Completing the square for BeHe₂H₂⁹⁺ as an evenly spaced chain

Nuclei 1–5, of charges 2, 1, 4, 1, 2, are fixed on the z axis at 0, 0.6, 1.2, 1.8 and 2.4. An electron in ℝ³, at distances r₁, …, r₅ from them, has H = −½Δ − 2/r₁ − 1/r₂ − 4/r₃ − 1/r₄ − 2/r₅ in atomic units. We bound its ground energy E from below by an inequality that holds point by point.

Bounds are rounded outwards (lower ones down, upper ones up), and the proved floor on W also leaves a small margin. Gaps, and the percentages of them closed, come from the printed numbers.

For any real vector field F, ‖∇ψ + Fψ‖² ≥ 0 shows that E is at least the infimum of W = V + ½div F − ½|F|², V being H's potential. With unit vectors uᵢ pointing away from the nuclei, div uᵢ = 2/rᵢ. So F = 2u₁ + u₂ + 4u₃ + u₄ + 2u₅ cancels V exactly, but reaches |F| = 10 far away and proves only E ≥ −50.

The point group D∞h makes the sites within {1,5} and {2,4} equivalent. The distances are
site | to 1 | to 2 | to 3 | to 4 | to 5
1 | 0 | 0.6 | 1.2 | 1.8 | 2.4
2 | 0.6 | 0 | 0.6 | 1.2 | 1.8
3 | 1.2 | 0.6 | 0 | 0.6 | 1.2

Keep those cusps but let F = Σ fᵢuᵢ weaken with tᵢ = rᵢ/(rᵢ + 1). Then V + ½div F = Σ [(fᵢ − Zᵢ)/rᵢ + ½uᵢ·∇fᵢ], Zᵢ being the charges. Tuning the coefficients, and then searching among round ones nearby, gives
f₁ = 2 − 3t₁ − 7t₁² − 6.5t₁t₂ + 4t₁t₃ − 2.5t₁t₄ + 2.5t₁t₅,
f₂ = 1 − 7t₂ − 2t₂² + t₂t₁ + 6.5t₂t₃ − 3t₂t₄ − t₂t₅,
f₃ = 4 + 0.5t₃ + 2t₃² + 5.5t₃(t₁+t₅) + 8.5t₃(t₂+t₄),
and the others by symmetry. Far away every t is 1, so Σ fᵢ = 2×(−10.5) + 2×(−4.5) + 34.5 = 4.5 and W = −10.125. At some nearer points, in floating point, with W from the two rounded columns before it:
point | all tᵢ | all fᵢ | V + ½div F | ½F² | W
midway 1–2 | 0.23 0.23 0.47 0.60 0.68 | 1.07 −0.53 10.40 −2.22 −4.60 | −8.906 | 1.947 | −10.853
midway 2–3 | 0.47 0.23 0.23 0.47 0.60 | −1.12 −0.73 6.97 −2.32 −3.25 | −8.709 | 5.260 | −13.969
1 beyond 1, seen from the centroid | 0.50 0.62 0.69 0.74 0.77 | −1.83 −2.84 18.00 −3.11 −6.30 | −4.006 | 7.695 | −11.701
1 beyond 2, seen from the centroid | 0.29 0.50 0.62 0.69 0.74 | 0.38 −2.26 14.74 −2.73 −5.88 | −5.343 | 9.025 | −14.368
At a nucleus W stays finite, but can depend on the direction of approach: −11.62 ± 2.04 at 1, −13.59 ± 1.10 at 2 and −14.72 at 3. The lowest value that a search finds is −14.908, at the distances 1.6, 0.99, 0.48, 0.46, 0.95 from the nuclei. Points prove nothing between them, so interval arithmetic covers space, up to symmetry, with about 10000 boxes, and proves W ≥ −14.92 in all of them and beyond. Hence E ≥ −14.92.

W is concave in the coefficients, so tuning them is a convex problem. The proved floors below come from unrounded coefficients, tuned with a penalty on their size and a margin far away to spare boxes; the last column is the optimum without those, on sample points and uncertified. If ten million boxes give no proof, the penalty is raised, and the table counts only the last try. Gaps are measured from the top of −14.664 ≤ E ≤ −14.630, which 20 Sturmian shells give in 0.3 s.
terms in fᵢ | coefficients | E ≥ | gap/(−E) | boxes | time | optimum
tᵢ | 3 | −16.2 | 11% | 1000 | 0.2 s | −16.1
up to tᵢ² | 6 | −15.43 | 5.5% | 80000 | 0.6 s | −15.42
up to tᵢ⁴ | 12 | −14.91 | 1.9% | 20000 | 0.5 s | −14.86
up to tᵢ², tᵢtⱼ | 16 | −14.73 | 0.68% | 100000 | 1.1 s | −14.69
up to tᵢ³, tᵢtⱼ | 19 | −14.713 | 0.57% | 70000 | 0.8 s | −14.684
up to tᵢ⁴, tᵢtⱼ, tᵢ²tⱼ, tᵢtⱼ² | 42 | −14.668 | 0.26% | 90000 | 1.9 s | −14.652

From the optimum −15.42, two more powers of tᵢ close 71% of the gap, and the products tᵢtⱼ instead close 92%. Leaving out one product and its symmetric partners lowers the optimum −14.69 to −14.75 for t₁t₂ (0.6 apart), −14.74 for t₁t₃ (1.2 apart) and −14.73 for t₂t₃ (0.6 apart), but widens the fourth row's optimal gap by under a fifth for t₁t₄ (1.8 apart), t₁t₅ (2.4 apart) or t₂t₄ (1.2 apart).